Six bosons on Haldane's sphere at 2l = 9 with V₀ repulsion

N = 6 bosons share the 10 orbitals of one Landau level on a sphere, a finite shell with l = 9/2. That is one flux quantum below the value 2l = 2 N − 2 of Laughlin's ν = 1/2 state. With n_m the number of pairs of angular momentum 2l − m (m even), and Haldane's pseudopotentials V_m as coefficients,
H = n₀.
Bound the ground-state energy E.

After allowing for any numerical error, bounds are rounded outwards (lower ones down, upper ones up). Gaps come from the printed numbers.

The 5 numbers n_m ≥ 0 sum to 15. Spread evenly over the pair states they give 5.18, the mean energy of all 5,005 states. The occupations 2000030001 of the L_z orbitals give E ≤ 2.52. An unrestricted condensate (70 ms) gives E ≤ 3.41. The best vector in 227 occupation states (10 ms) gives E ≤ 0.76. Gaps to the best upper bound are given as shares of the 4.42 gained below that mean.

Minimizing ⟨H⟩ over mean n_m, under conditions that every state obeys, bounds E from below. The rank-k density multipole has the square G_k = 6 + 2 Σ R_k(m) n_m ≥ 0, where the 6j symbol in R_k(m) = 10(−1)^m{9/2 9/2 9−m; 9/2 9/2 k} makes it a polynomial in x = (9 − m)(10 − m)/49.5 − 1: R₁ = x, R₂ = (99 x² + 2 x − 33)/64.
The G_k with k ≤ 2 leave the bound at the trivial 0. So does the full linear program, which leaves a gap of 17%.

In all, 0.00 ≤ E ≤ 0.76. The lower bound doesn't even rule out a zero-energy state.

The mean n_m at each optimum, and the structure factor from all the unrounded n_m (uncertified):
m | x | spread evenly | linear program | best trial
0 | 0.82 | 5.18 | 0 | 0.75
2 | 0.13 | 4.09 | 9.41 | 7.27
4 | −0.39 | 3.00 | 0 | 3.24
6 | −0.76 | 1.91 | 5.59 | 2.65
8 | −0.96 | 0.82 | 0 | 1.09
G_k/6 for k = 1, …, 9, linear program: 0, 0.13, 0.35, 1.06, 3.22, 1.56, 0.84, 1.98, 1.55.
Best trial: 0.08, 0.28, 0.74, 1.49, 1.90, 1.72, 1.55, 1.58, 1.61.

With the same H and other fluxes:
2l | E ≥ | E ≤
7 | 0.64 | 1.80
8 | 0.02 | 1.23
9 | 0.00 | 0.76
10 | 0.00 | 0.01
The cusp E(8) + E(10) − 2E(9) lies between −1.50 and 1.24, which leaves its sign open.